# A lower bound from separate bonds, with squares for the couplings between them: 5 electrons in 6 orbitals of Ni(CO)₂⁺ with its Ni–C2 and Ni–C4 bonds stretched to 4.55 Å

Ni(CO)₂⁺, linear at the metal, with its Ni–C2 and Ni–C4 bonds stretched from 1.76 to 4.55 Å. It lies along z. Bond lengths in Å: C2–O3 1.15. We keep 5 electrons in 6 atom-centred combinations of ROHF/def2-SVP orbitals of the doublet, and freeze the other 50. They are 1 = px(C2), 2 = px(O3), 3 = py(C2), 4 = py(O3), 5 = dz²(Ni), 6 = s(Ni). Only the Coulomb integrals (pp|qq) and the larger exchange integrals (pq|pq) are kept, and the mean field of the others is included in h.

H = Σ h_pq E_pq + ½ Σ (pq|rs) (E_pq E_rs − δ_qr E_ps), where E_pq = a†_p↑ a_q↑ + a†_p↓ a_q↓. It is defined by these rounded integrals, in units of 10 millihartree, with h_pq = h_qp and (pq|rs) = (qp|rs) = (rs|pq). Any others are zero.
h11 = −185, h22 = −273, h33 = −185, h44 = −273, h55 = −120, h66 = −97, h12 = −19, h34 = −19
(11|11) = 64, (11|22) = 39, (11|33) = 58, (11|44) = 38, (11|55) = 12, (11|66) = 12, (22|22) = 84, (22|33) = 38, (22|44) = 75, (22|55) = 9, (22|66) = 9, (33|33) = 64, (33|44) = 39, (33|55) = 12, (33|66) = 12, (44|44) = 84, (44|55) = 9, (44|66) = 9, (55|55) = 99, (55|66) = 38, (66|66) = 29
(13|13) = 3, (24|24) = 4

Proved bounds are rounded outwards, the gaps between them come from the printed numbers, and a number after “at most” is rounded up. Means, estimates and other approximate numbers below are rounded one at a time, so a list of them can miss its exact total in the last digit, and one that shows as zero may just be small. The bounds and gains that are used to compare choices come from unrounded coefficients, so a proof with rounded ones can differ from them. Choices that are combined are tuned again together, so their gains do not simply add.

The aim is to bound the lowest energy E of 5 electrons from below, while solving nothing larger than two orbitals. Write E12 for E_pq with p = 1 and q = 2, n1 = E11, T12 = E12 + E21, d1 = n1 (n1 − 1)/2 for double occupation, and |X|² = X†X.

An exchange integral K = (pq|pq) contributes −½ K n_p n_q − 2K S_p·S_q + K P_pq to H, where S_p is the spin in orbital p and P_pq = (E_pq² + E_qp²)/2 moves a pair. Between fragments, count its first term as part of the Coulomb repulsion.

## Choosing the fragments

Keep together pairs of orbitals that form bonds in the Hartree–Fock state, and give each fragment the number of electrons that it has there, rounded:
A: orbitals 1 and 2, joined by h12 = −19, with two electrons
B: orbitals 3 and 4, joined by h34 = −19, with two electrons
C: orbital 5, with one electron
F: orbital 6, with no electrons
Solving each bond in the mean field of the rest gives occupations near m = (0.6, 1.4, 0.6, 1.4, 1, 0). The potential that these put on each orbital from the other fragments is (99.1, 134, 99.1, 134, 39.6, 77.6). Measure each fragment's excess of electrons Q, and each bond's dipole D, from them:
QA = n1 + n2 − 2, QB = n3 + n4 − 2, QC = n5 − 1, QF = n6
DA = (n1 − n2)/2 + 0.4, DB = (n3 − n4)/2 + 0.4

Then, with the mean field's double counting as the constant,
H = −266.86 + HA + HB + HC + HF + W − 6 S1·S3 + 3 P13 − 8 S2·S4 + 4 P24
HA = −85.9 n1 − 139 n2 + 64 d1 + 84 d2 + 39 n1 n2 − 19 T12
HB = −85.9 n3 − 139 n4 + 64 d3 + 84 d4 + 39 n3 n4 − 19 T34
HC = −80.4 n5 + 99 d5
HF = −19.4 n6 + 29 d6
W = 51.375 QA QB + 10.5 QA QC + 10.5 QA QF − 8.25 QA DB + 10.5 QB QC + 10.5 QB QF − 8.25 QB DA + 38 QC QF + 3 QC DA + 3 QC DB + 3 QF DA + 3 QF DB + 53.5 DA DB

## A trial state

Each bond's lowest singlet comes from a 3 × 3 matrix. With the electrons created in the order of their orbitals, up before down, the fragments' states are close to
φA = 13|20⟩ + 36|↑↓⟩ − 36|↓↑⟩ + 50|02⟩, with ⟨HA⟩ ≈ −220.00 and ⟨DA²⟩ ≈ 0.31
φB = 13|20⟩ + 36|↑↓⟩ − 36|↓↑⟩ + 50|02⟩, with ⟨HB⟩ ≈ −220.00 and ⟨DB²⟩ ≈ 0.31
φC = |↑⟩, with ⟨HC⟩ ≈ −80.40
φF = |0⟩, with ⟨HF⟩ ≈ 0.00
From the unrounded means, their product Φ has an energy of about −787.17. Mixing in a little of what the couplings do to it, in amounts that are tuned numerically with the whole of H, gives
ψ = (1 − 0.41 DA DB) Φ
and summing exactly over its determinants shows that E ≤ −789.61.

## A first bound

Each P_pq − 2 S_p·S_q is at least −1, as its two parts act on different occupations, so the exchange contributes at least −7. W has only cross terms, and since 2xy ≥ −x² − y², it becomes a sum of squares once enough of each Q² and D² is added. What is added is subtracted from that fragment's Hamiltonian. The amounts are tuned numerically. A Q² costs nothing so long as the fragment still prefers its own number of electrons, but a D² costs its mean value, so the tuning keeps those small.

Completing squares exactly, with the last Q eliminated, confirms that
W + 37.7 QA² + 37.7 QB² + 23 QC² + 15.4 QF² + 28.2 DA² + 28.2 DB² ≥ 0.
Subtract from each fragment's Hamiltonian all the terms that were added for it to complete squares, and also μQ, with μ = −36, which changes nothing as the Q add up to zero. Its lowest levels with each number of electrons, rounded down, are then these.

| fragment | 0 | 1 | 2 | 3 | 4 |
| --- | --- | --- | --- | --- | --- |
| A | −227.32 | −222.09 | −229.62 | −218.33 | −229.12 |
| B | −227.32 | −222.09 | −229.62 | −218.33 | −229.12 |
| C | −59.00 | −80.40 | −48.80 | none | none |
| F | 0.00 | 1.20 | 0.60 | none | none |

Adding the lowest of each gives E ≥ −266.86 − 7 − 229.62 − 229.62 − 80.4 = −813.5.

The lower bound is at most 23.89 below the upper bound. Evaluating each nonnegative part in ψ shows where that slack lies.

| part | slack |
| --- | --- |
| the bound on the exchange | 7.00 |
| the quadratic form | 13.87 |
| fragment A, above its lowest level | 1.51 |
| fragment B, above its lowest level | 1.51 |
| fragment C, above its lowest level | 0.00 |
| fragment F, above its lowest level | 0.00 |

## What to improve

The couplings lower the energy from Φ to ψ by only about 2.44, as they act at second order, while this bound pays for them at first order. The cure is to use squares whose large part gives zero on Φ.

With the best coefficients, better squares would gain this much (computed, not proved).

| better squares for | gain |
| --- | --- |
| the exchange | 4.76 |
| the dipoles | 13.04 |

Treat the exchange and the dipoles. Together they could gain about 18.56.

Besides rounding, two things can make a proof fall short: its tuning leaves safety margins, and it doesn't split a coupling between two fragments if either unrounded part would be under a fifth of it.

## Squares for the exchange

The spin S_p of one orbital in a bond turns the bond's singlet into its triplet. So does the anti-Hermitian spin current S_pq − S_qp, where S_pq = ½ a_p† σ a_q with σ the Pauli matrices. A combination Y of the two annihilates the singlet if, apart from its sign, the current's coefficient is the covalent amplitude divided by the sum of the ionic ones. Rounding that gives
Y1 = S1 − 0.57(S12 − S21)
Y2 = S2 + 0.57(S12 − S21)
Y3 = S3 − 0.57(S34 − S43)
Y4 = S4 + 0.57(S34 − S43)

For a spin S_r in another fragment, summing over components, |α Y_p + ½ τ S_r|²/α = τ S_p·S_r + α |Y_p|² + (τ²/4α) S_r², and α can grow until an excited level of p's fragment comes down to its ground state. With tuned values, and rounding up,
−3 S1·S3 + 4.8|Y1|² + 0.47 S3² ≥ 0
−3 S1·S3 + 4.9|Y3|² + 0.46 S1² ≥ 0
−4 S2·S4 + 7.7|Y2|² + 0.52 S4² ≥ 0
−4 S2·S4 + 7.5|Y4|² + 0.54 S2² ≥ 0

Removing a pair from orbital p, with b_p = a_p↓ a_p↑, either starts from Q > 0 in its fragment or ends at Q < −1. With brackets for the projectors on these, and e_p = 1 − n_p + d_p for an empty orbital, the squares |α b_p [Q > 0] + τ b_q|²/α + |α′ b_p† [Q < −1] + τ b_q†|²/α′ give, after rounding up,
2 P13 + 5.1 d1 [QA > 0] + 0.79 d3 + 16 e1 [QA < −1] + 0.25 e3 ≥ 0
P13 + 1.3 d3 [QB > 0] + 0.77 d1 + 10 e3 [QB < −1] + 0.1 e1 ≥ 0
2 P24 + 15 d2 [QA > 0] + 0.27 d4 + 2.31 e2 [QA < −1] + 1.74 e4 ≥ 0
2 P24 + 14 d4 [QB > 0] + 0.29 d2 + 3.2 e4 [QB < −1] + 1.25 e2 ≥ 0

## Squares for the dispersion

Give half of each product of two dipoles to each of its bonds. The terms of W with a dipole are then Σ D V, where the fields are
VA = −8.25 QB + 3 QC + 3 QF + 26.75 DB
VB = −8.25 QA + 3 QC + 3 QF + 26.75 DA
D doesn't vanish on a bond's state φ, but the anti-Hermitian current E_pq − E_qp excites φ in nearly the same way. So R = D + y (E_pq − E_qp) nearly annihilates it, when y minimizes the length of Rφ:
RA = DA − 0.35(E12 − E21), with ⟨|RA|²⟩ ≈ 0.014 in φA
RB = DB − 0.35(E34 − E43), with ⟨|RB|²⟩ ≈ 0.014 in φB
The current drops out of the cross term of the square w |R + V/2w|² = w |R|² + D V + V²/4w, because it commutes with V. That replaces D V by −V²/4w, a polarization energy, and subtracts w |R|² from the bond's Hamiltonian. So w can grow until that brings one of the bond's other levels down to φ. Tuning all the coefficients together gives w = 27.4 for A and w = 27.4 for B. What is left of W is its terms with two Q, which we call W′.

## The improved bound

Completing squares exactly, with the last Q eliminated, confirms that
W′ − VA²/109.6 − VB²/109.6 + 30.7 QA² + 31.9 QB² + 24.4 QC² + 15.5 QF² + 7.4 DA² + 7.4 DB² ≥ 0.
Subtract from each fragment's Hamiltonian all the terms that were added for it to complete squares, and also μQ, with μ = −37, which changes nothing as the Q add up to zero. Its lowest levels with each number of electrons, rounded down, are then these.

| fragment | 0 | 1 | 2 | 3 | 4 |
| --- | --- | --- | --- | --- | --- |
| A | −222.03 | −220.35 | −223.82 | −222.80 | −221.33 |
| B | −222.36 | −221.54 | −223.91 | −222.85 | −221.33 |
| C | −61.40 | −80.40 | −49.20 | none | none |
| F | 0.00 | 2.10 | 2.20 | none | none |

Adding the lowest of each gives E ≥ −266.86 − 223.82 − 223.91 − 80.4 = −794.99.

The lower bound is at most 5.38 below the upper bound. Evaluating each nonnegative part in ψ shows where that slack lies.

| part | slack |
| --- | --- |
| the squares for S1·S3 | 0.41 |
| the squares for P13 | 0.22 |
| the squares for S2·S4 | 0.50 |
| the squares for P24 | 0.37 |
| the square with RA | 0.93 |
| the square with RB | 0.93 |
| the quadratic form | 0.56 |
| fragment A, above its lowest level | 0.73 |
| fragment B, above its lowest level | 0.74 |
| fragment C, above its lowest level | 0.00 |
| fragment F, above its lowest level | 0.00 |
| rounding of the total and of the rows above | −0.01 |

## Result

So −794.99 ≤ E ≤ −789.61 is proved for this Hamiltonian. The window is 5.38 wide (about 54 millihartree). Diagonalizing in floating point gives E ≈ −789.89, which isn't part of the proof.

# The same method for two C–H σ bonds of spiropentane with its C5–H13 bond stretched to 1.50 Å

Spiropentane (C₅H₈, SMILES C1CC12CC2, with its heavy atoms numbered from the left), with its C5–H13 bond stretched from 1.08 to 1.50 Å. Bond lengths in Å: C5–H12 1.08. We keep 4 electrons in 4 atom-centred combinations of RHF/6-31G* orbitals, and freeze the other 34. They are 1 = sp(C5→H13), 2 = s(H13), 3 = sp(C5→H12), 4 = s(H12). Only the Coulomb integrals (pp|qq) and the larger exchange integrals (pq|pq) are kept, and the mean field of the others is included in h.

H = Σ h_pq E_pq + ½ Σ (pq|rs) (E_pq E_rs − δ_qr E_ps), where E_pq = a†_p↑ a_q↑ + a†_p↓ a_q↓. It is defined by these rounded integrals, in millihartree, with h_pq = h_qp and (pq|rs) = (qp|rs) = (rs|pq). Any others are zero.
h11 = −1821, h22 = −1373, h33 = −1896, h44 = −1446, h12 = −226, h13 = −76, h14 = −7, h23 = −24, h24 = −48, h34 = −423
(11|11) = 725, (11|22) = 398, (11|33) = 616, (11|44) = 364, (22|22) = 715, (22|33) = 308, (22|44) = 226, (33|33) = 825, (33|44) = 506, (44|44) = 813
(13|13) = 60

The aim is to bound the lowest energy E of 4 electrons from below, while solving nothing larger than two orbitals.

## Choosing the fragments

Keep together pairs of orbitals that form bonds in the Hartree–Fock state, and give each fragment the number of electrons that it has there, rounded:
A: orbitals 1 and 2, joined by h12 = −226, with two electrons
B: orbitals 3 and 4, joined by h34 = −423, with two electrons
Solving each bond in the mean field of the rest gives occupations near m = (1, 1, 1.1, 0.9). The potential that these put on each orbital from the other fragments is (972.2, 542.2, 894, 590). Measure each fragment's excess of electrons Q, and each bond's dipole D, from them:
QA = n1 + n2 − 2, QB = n3 + n4 − 2
DA = (n1 − n2)/2, DB = (n3 − n4)/2 − 0.1

Then, with the mean field's double counting as the constant,
H = −1514.4 + HA + HB + W − 76 T13 − 7 T14 − 24 T23 − 48 T24 − 120 S1·S3 + 60 P13
HA = −848.8 n1 − 830.8 n2 + 725 d1 + 715 d2 + 398 n1 n2 − 226 T12
HB = −1002 n3 − 856 n4 + 825 d3 + 813 d4 + 506 n3 n4 − 423 T34
W = 371 QA QB + 152 QA DB + 208 QB DA + 140 DA DB

## A trial state

Each bond's lowest singlet comes from a 3 × 3 matrix. With the electrons created in the order of their orbitals, up before down, the fragments' states are close to
φA = 36|20⟩ + 50|↑↓⟩ − 50|↓↑⟩ + 35|02⟩, with ⟨HA⟩ ≈ −1600.5 and ⟨DA²⟩ ≈ 0.34
φB = 48|20⟩ + 50|↑↓⟩ − 50|↓↑⟩ + 36|02⟩, with ⟨HB⟩ ≈ −2063.7 and ⟨DB²⟩ ≈ 0.41
From the unrounded means, their product Φ has an energy of about −5178.6. Mixing in a little of what the couplings do to it, in amounts that are tuned numerically with the whole of H, gives
ψ = (1 − 0.08 DA DB + 0.04 E13 + 0.02 E14 + 0.02 E23 + 0.03 E24 + 0.04 E31 + 0.02 E42) Φ
and summing exactly over its determinants shows that E ≤ −5181.1.

## A first bound

Each T lies between −2 and 2, so the hops between fragments contribute at least −310. Each P_pq − 2 S_p·S_q is at least −1, as its two parts act on different occupations, so the exchange contributes at least −60.

Completing squares exactly, with the last Q eliminated, confirms that
W + 349 QA² + 498 QB² + 115 DA² + 95 DB² ≥ 0.
Subtract from each fragment's Hamiltonian all the terms that were added for it to complete squares, and also μQ, with μ = −48, which changes nothing as the Q add up to zero. Its lowest levels with each number of electrons, rounded down, are then these.

| fragment | 0 | 1 | 2 | 3 | 4 |
| --- | --- | --- | --- | --- | --- |
| A | −1492.0 | −1491.8 | −1642.0 | −1559.2 | −1627.2 |
| B | −2089.0 | −1927.5 | −2103.6 | −1857.6 | −1951.0 |

Adding the lowest of each gives E ≥ −1514.4 − 310 − 60 − 1642 − 2103.6 = −5630.

The lower bound is at most 448.9 below the upper bound.

| part | slack |
| --- | --- |
| the bound on the hops | 308.6 |
| the bound on the exchange | 60.0 |
| the quadratic form | 74.3 |
| fragment A, above its lowest level | 3.6 |
| fragment B, above its lowest level | 2.3 |
| rounding of the total and of the rows above | 0.1 |

## What to improve

The couplings lower the energy from Φ to ψ by only about 2.5, as they act at second order, while this bound pays for them at first order.

For the hops, it may help to use each bond's bonding and antibonding orbitals, which are nearly full and nearly empty unless the bond is stretched. Name them after the bond, with a star for antibonding. Before normalizing, simple ones are
A = (1, 1) and A* = (1, −1) on orbitals 1 and 2, with ⟨nA*⟩ ≈ 0.06 in φA
B = (1, 1) and B* = (1, −1) on orbitals 3 and 4, with ⟨nB*⟩ ≈ 0.02 in φB
Between the normalized orbitals, the hops are
−77.5 T(A, B) − 22.5 T(A, B*) − 5.5 T(A*, B) − 46.5 T(A*, B*)

With the best coefficients, better squares would gain this much (computed, not proved).

| better squares for | gain |
| --- | --- |
| the hops as they stand | 154.9 |
| the hops in terms of bonding and antibonding orbitals | 290.6 |
| the exchange | 46.8 |
| the dipoles | 76.6 |

Combined with the exchange and the dipoles, the two ways of treating the hops would gain about 310.6 and 418.7 in all, when tuned together. Treat the hops in terms of bonding and antibonding orbitals, the exchange and the dipoles.

## Squares for the hops that Pauli's principle blocks

A hop τ T between two nearly full orbitals p and q can hardly act. Summing over spin, |α a_p† − τ a_q†|²/α = τ T_pq + α (2 − n_p) + (τ²/α)(2 − n_q), in which both new terms nearly vanish on Φ. Between two nearly empty orbitals, use |α a_p + τ a_q|²/α in the same way. With α tuned, and rounding up,
−77.5 T(A, B) + 58.9(2 − nA) + 102(2 − nB) ≥ 0
−46.5 T(A*, B*) + 35.4 nA* + 61.2 nB* ≥ 0

## Squares for the charge transfer

Let [Q > 0] and [Q < 0] project on too many and too few electrons in the fragment of orbital p. Removing an electron from p either starts from Q > 0 or ends at Q < 0, so, summing over spin,
|α a_p [Q > 0] + τ a_q|²/α + |α′ a_p† [Q < 0] − τ a_q†|²/α′ = τ T_pq + α n_p [Q > 0] + (τ²/α) n_q + α′ (2 − n_p) [Q < 0] + (τ²/α′)(2 − n_q).
The terms with α and α′ act only on ionized fragments, whose levels have room to come down. A hop's coefficient can be split into a part τ for each of its ends, to use the room in both fragments. With tuned values, and rounding up,
−13 T(A, B*) + 26 nA [QA > 0] + 6.5 nB* + 162(2 − nA) [QA < 0] + 1.1(2 − nB*) ≥ 0
−9.5 T(A, B*) + 119 nB* [QB > 0] + 0.8 nA + 32(2 − nB*) [QB < 0] + 2.9(2 − nA) ≥ 0
−5.5 T(A*, B) + 80 nA* [QA > 0] + 0.4 nB + 11(2 − nA*) [QA < 0] + 2.8(2 − nB) ≥ 0

## Squares for the exchange

The spin S_p of one orbital in a bond turns the bond's singlet into its triplet. So does the anti-Hermitian spin current S_pq − S_qp, where S_pq = ½ a_p† σ a_q with σ the Pauli matrices. A combination Y of the two annihilates the singlet if, apart from its sign, the current's coefficient is the covalent amplitude divided by the sum of the ionic ones. Rounding that gives
Y3 = S3 − 0.6(S34 − S43)

With tuned values, and rounding up,
−120 S1·S3 + 387|Y3|² + 9.4 S1² ≥ 0

Removing a pair from orbital p, with b_p = a_p↓ a_p↑, either starts from Q > 0 in its fragment or ends at Q < −1. With brackets for the projectors on these, and e_p = 1 − n_p + d_p for an empty orbital, the squares |α b_p [Q > 0] + τ b_q|²/α + |α′ b_p† [Q < −1] + τ b_q†|²/α′ give
60 P13 + 276 d3 [QB > 0] + 13.1 d1 + 523 e3 [QB < −1] + 6.9 e1 ≥ 0

## Squares for the dispersion

The terms of W with a dipole are then Σ D V, where the fields are
VA = 208 QB + 70 DB
VB = 152 QA + 70 DA
D doesn't vanish on a bond's state φ, but the anti-Hermitian current E_pq − E_qp excites φ in nearly the same way. So R = D + y (E_pq − E_qp) nearly annihilates it, when y minimizes the length of Rφ:
RA = DA − 0.35(E12 − E21), with ⟨|RA|²⟩ ≈ 0.000 in φA
RB = DB − 0.41(E34 − E43), with ⟨|RB|²⟩ ≈ 0.001 in φB
Tuning all the coefficients together gives w = 278 for A and w = 241 for B.

## The improved bound

Completing squares exactly, with the last Q eliminated, confirms that
W′ − VA²/1112 − VB²/964 + 240 QA² + 294 QB² + 8 DA² + 8 DB² ≥ 0.
Subtract from each fragment's Hamiltonian all the terms that were added for it to complete squares, and also μQ, with μ = −42, which changes nothing as the Q add up to zero. Its lowest levels with each number of electrons, rounded down, are then these.

| fragment | 0 | 1 | 2 | 3 | 4 |
| --- | --- | --- | --- | --- | --- |
| A | −1520.5 | −1615.0 | −1620.7 | −1615.2 | −1500.7 |
| B | −2061.3 | −2070.2 | −2075.9 | −2069.9 | −1798.7 |

Adding the lowest of each gives E ≥ −1514.4 − 1620.7 − 2075.9 = −5211.

The lower bound is at most 29.9 below the upper bound.

| part | slack |
| --- | --- |
| the squares for T(A, B) | 5.5 |
| the squares for T(A, B*) | 3.4 |
| the squares for T(A*, B) | 0.8 |
| the squares for T(A*, B*) | 3.3 |
| the squares for S1·S3 | 4.7 |
| the squares for P13 | 3.4 |
| the square with RA | 0.7 |
| the square with RB | 0.7 |
| the quadratic form | 2.5 |
| fragment A, above its lowest level | 2.6 |
| fragment B, above its lowest level | 2.2 |
| rounding of the total and of the rows above | 0.1 |

## Result

So −5211.0 ≤ E ≤ −5181.1 is proved for this Hamiltonian. The window is 29.9 millihartree wide. Diagonalizing in floating point gives E ≈ −5182.6, which isn't part of the proof.